Anticommutation bounds for the Kitaev–Ising model on a 12-site fragment of the body-centred cubic lattice

With Pauli matrices X, Y, Z on 12 sites, H is the sum of
ZᵢZⱼ − 3XᵢXⱼ on i–j = 1–3, 2–5, 4–8, 6–9
ZᵢZⱼ − 3YᵢYⱼ on i–j = 1–5, 2–4, 3–7, 6–10, 8–11, 9–12
−2ZᵢZⱼ on i–j = 1–4, 3–6, 7–10, 8–9, 11–12
Bound its lowest eigenvalue E₀.

Bounds, including those on the stars' eigenvalues, are rounded outwards (lower ones down, upper ones up). Percentages come from the printed bounds.

The 25 terms alone give E₀ ≥ −10×1 − 10×3 − 5×2 = −50. If strings P anticommute in pairs, (Σ cP)² = Σ c². Split H into such groups, and add up their minima:
  −3X₁X₃ − 3Y₃Y₇ − 2Z₃Z₆ ≥ −√22
  −3X₂X₅ − 3Y₁Y₅ ≥ −√18
  −3X₄X₈ − 3Y₂Y₄ − 2Z₁Z₄ ≥ −√22
  −3X₆X₉ − 3Y₉Y₁₂ − 2Z₈Z₉ ≥ −√22
  −3Y₆Y₁₀ − 2Z₇Z₁₀ ≥ −√13
  −3Y₈Y₁₁ − 2Z₁₁Z₁₂ ≥ −√13
  the 10 terms left, one by one, ≥ −10
So E₀ ≥ −10×1 − 3×√22 − √18 − 2×√13 ≥ −35.525.

Halving some terms between two groups does better:
  Z₁Z₃ − 1.5Y₁Y₅ ≥ −√3.25
  −3X₁X₃ − 3Y₃Y₇ − 2Z₃Z₆ ≥ −√22
  Z₂Z₅ − 1.5Y₁Y₅ ≥ −√3.25
  −1.5X₂X₅ + Z₁Z₅ ≥ −√3.25
  −1.5X₂X₅ + Z₂Z₄ ≥ −√3.25
  Z₄Z₈ − 1.5Y₈Y₁₁ ≥ −√3.25
  −3X₄X₈ − 3Y₂Y₄ − 2Z₁Z₄ ≥ −√22
  Z₆Z₉ − 1.5Y₆Y₁₀ ≥ −√3.25
  −3X₆X₉ − 3Y₉Y₁₂ − 2Z₈Z₉ ≥ −√22
  −1.5Y₆Y₁₀ − 2Z₇Z₁₀ ≥ −2.5
  −1.5Y₈Y₁₁ − 2Z₁₁Z₁₂ ≥ −2.5
  the 4 terms left, one by one, ≥ −4
So E₀ ≥ −6×√3.25 − 3×√22 − 4×1 − 2×2.5 ≥ −33.888.

Or split H into stars, each with half of each of one site's bonds. Their lowest eigenvalues are at least −3.099 for {1,3,4,6,8,9}, −2.68 for {2,5} and −2.303 for {7,10,11,12}, so E₀ ≥ −33.166.

From above, take a stabilizer state with Y₁Y₅ = Y₂Y₄ = Y₃Y₇ = Y₆Y₁₀ = Y₈Y₁₁ = Y₉Y₁₂ = +1 and Z₁Z₅ = Z₂Z₄ = Z₃Z₇ = Z₆Z₁₀ = Z₈Z₁₁ = Z₉Z₁₂ = −1. The other 13 terms average 0, as each anticommutes with one of these (Z₁Z₃ with Y₁Y₅, X₁X₃ with Z₁Z₅, Z₂Z₅ with Y₁Y₅, X₂X₅ with Z₁Z₅, Z₄Z₈ with Y₂Y₄, X₄X₈ with Z₂Z₄, Z₆Z₉ with Y₆Y₁₀, X₆X₉ with Z₆Z₁₀, …). So E₀ ≤ −6×3 − 6×1 = −24.

A Lanczos vector on 4096 states certifies E₀ ≤ −29.06504. Relative to that upper bound, the groups are 17% off, the stars 14% and the stabilizer state 17%. A moment bound minimizes ⟨H⟩ requiring only ⟨O†O⟩ ≥ 0, for O in the span of 1 and:
  the 36 single Paulis (76 moments after symmetry): E₀ ≥ −47.835, 65% off
  the 25 terms, knowing only which anticommute (Lovász): E₀ ≥ −32.893, 13% off
  the terms, with their true products (150 moments): E₀ ≥ −32.092, 10% off
  + all strings on a site or bond (595 moments, 0.1 s): E₀ ≥ −29.852, 2.7% off
  + products of touching terms (1103 moments, 0.8 s): E₀ ≥ −29.253, 0.65% off
  + products of any two terms (4181 moments, 46 s): E₀ ≥ −29.078, 0.045% off

Uncertified means of each type of term:
term | Lovász | last relaxation | a ground state
ZZ on 1–3, 2–5, 4–8, … | −0.705 | −0.204 | −0.190
XX | 0.566 | 0.388 | 0.382
ZZ on 1–5, 2–4, 3–7, … | −0.806 | −0.873 | −0.885
YY | 0.709 | 0.765 | 0.769
ZZ on 1–4, 3–6, 7–10, … | 0.568 | 0.460 | 0.457